Is Seidl's plan optimal for three particles with a Gaussian repulsion?

On a continuous line, the unit cells from x = 0 to 6 have constant densities ρ = A 0.6, B 0.2, C 0.6, D 0.9, E 0.4, F 0.3. Pairs at distance d repel with w = exp(−d²/4). V is the least mean repulsion of any plan, a joint distribution of the 3 positions with density ρ.

Bounds on V are rounded outwards (lower ones down, upper ones up), and percentages come from the printed numbers. Numbers after “at least” are rounded down, and those after “within” up, as is the constant κ.

With ∫xρ = 8.7 and ∫x²ρ = 32.80, the mean d² of a pair is at most (32.80 − 75.69/3) = 7.57, which would need a fixed centre of mass. As w is falling and convex in d², V ≥ 0.452.

The running totals of ρ are 0.6, 0.8, 1.4, 2.3, 2.7, 3. Seidl's plan puts particles where they reach t, t + 1 and t + 2, for t uniform in (0, 1), moving linearly through
t | positions | repulsion, at the unrounded positions
0 | 0, 2.33, 3.67 | 0.932
0.3 | 0.5, 2.83, 4 | 1.015
0.4 | 0.67, 3, 4.25 | 0.973
0.6 | 1, 3.22, 4.75 | 0.879
0.7 | 1.5, 3.33, 5 | 0.978
0.8 | 2, 3.44, 5.33 | 1.066
1 | 2.33, 3.67, 6 | 0.932
Integrating over t gives V ≤ 0.969942. The plan would be optimal if w were convex in d, but w is concave below d ≈ 1.41. The tangent at d = 2.25 stays under w down to 0, and using it on that stretch makes w convex and gives V ≥ 0.902750. The two differ because neighbours come within 1.17.

A plan on cell centres becomes a continuous one, with the same distances, when all particles slide together across their cells. This one gives V ≤ 1.037:
probability | cells | d | repulsion, rounded
0.3 | ACE | 2, 4, 2 | 0.3679 + 0.0183 + 0.3679 = 0.7541
0.3 | ADD | 3, 3, 0 | 0.1054 + 0.1054 + 1.0000 = 1.2108
0.1 | BDE | 2, 3, 1 | 0.3679 + 0.1054 + 0.7788 = 1.2521
0.1 | BDF | 2, 4, 2 | 0.3679 + 0.0183 + 0.3679 = 0.7541
0.1 | CCF | 0, 3, 3 | 1.0000 + 0.1054 + 0.1054 = 1.2108
0.1 | CDF | 1, 3, 2 | 0.7788 + 0.1054 + 0.3679 = 1.2521

For a lower bound, take any plan and round each coordinate up or down at random, independently and without bias, to a mesh of spacing h. That adds a variance of h²/6 on average, so if w″ ≤ κ the repulsion rises by at most κh²/6 for each pair, or κh²/2 in all. Here w″ peaks at d² = 6, and κ = 0.224 suffices. Whatever the plan, each cell's weight goes equally to its ends, giving node occupations m. So for any potential u on the nodes, the rounded plan costs at least the mesh bound, Σmu + min(repulsion − Σu), minimized over all their configurations. For h = 1, with an optimal u rounded:
x = 0, 1, 2, 3, 4, 5, 6: m = 0.3, 0.4, 0.4, 0.75, 0.65, 0.35, 0.15; u = 0, 0.35, 0.848, 0.996, 0.848, 0.35, 0
Rounded down, Σmu is 1.8999 and the minimum is −0.9420, with particles at 0, 2 and 4.

Finer meshes, with upper bounds from sliding plans across cells of side h (the best of which stands for V in gap/V), give
h | nodes | mesh bound | κh²/2, rounded up | V ≥ | V ≤ | gap/V | time
1 | 7 | 0.957 | 0.112 | 0.845 | 1.037 | 20% | <0.01 s
1/2 | 13 | 0.960 | 0.028 | 0.932 | 0.992 | 6.2% | <0.01 s
1/4 | 25 | 0.9662 | 0.0070 | 0.9592 | 0.9709 | 1.2% | 0.01 s
1/8 | 49 | 0.9665 | 0.0018 | 0.9647 | 0.9679 | 0.33% | 0.02 s
1/16 | 97 | 0.96664 | 0.00044 | 0.96620 | 0.96701 | 0.084% | 0.09 s
1/32 | 193 | 0.966672 | 0.000110 | 0.966562 | 0.966773 | 0.022% | 0.6 s

In the finest mesh plan, particles can coincide, and the centre of mass has variance 0.33, against 0.36 in Seidl's. A particle's mean distance to its nearest neighbour, by its cell, is (uncertified)
cell | A | B | C | D | E | F
Seidl's plan | 2.31 | 1.83 | 1.29 | 1.39 | 1.40 | 2.00
mesh plan | 2.37 | 1.75 | 1.41 | 1.16 | 1.55 | 2.07

The best of these bounds are 0.966562 ≤ V ≤ 0.966773, so Seidl's plan is too high by at least 0.32%. Changing the range in w = exp(−d²/s), and taking the better of the mesh h = 1/16 and the bounds from Seidl's plan:
s | V ≥ | V ≤ | Seidl's plan | which is
0.25 | 0.001169 | 0.001170 | 0.001170 | optimal, as the tangent at d = 0.57 leaves w unchanged at all its distances
1 | 0.1718 | 0.1719 | 0.1719 | optimal, as the tangent at d = 1.13 leaves w unchanged at all its distances
9 | 1.5854 | 1.5859 | 1.6396 | too high by at least 3.3%
36 | 2.4782 | 2.4785 | 2.5250 | too high by at least 1.8%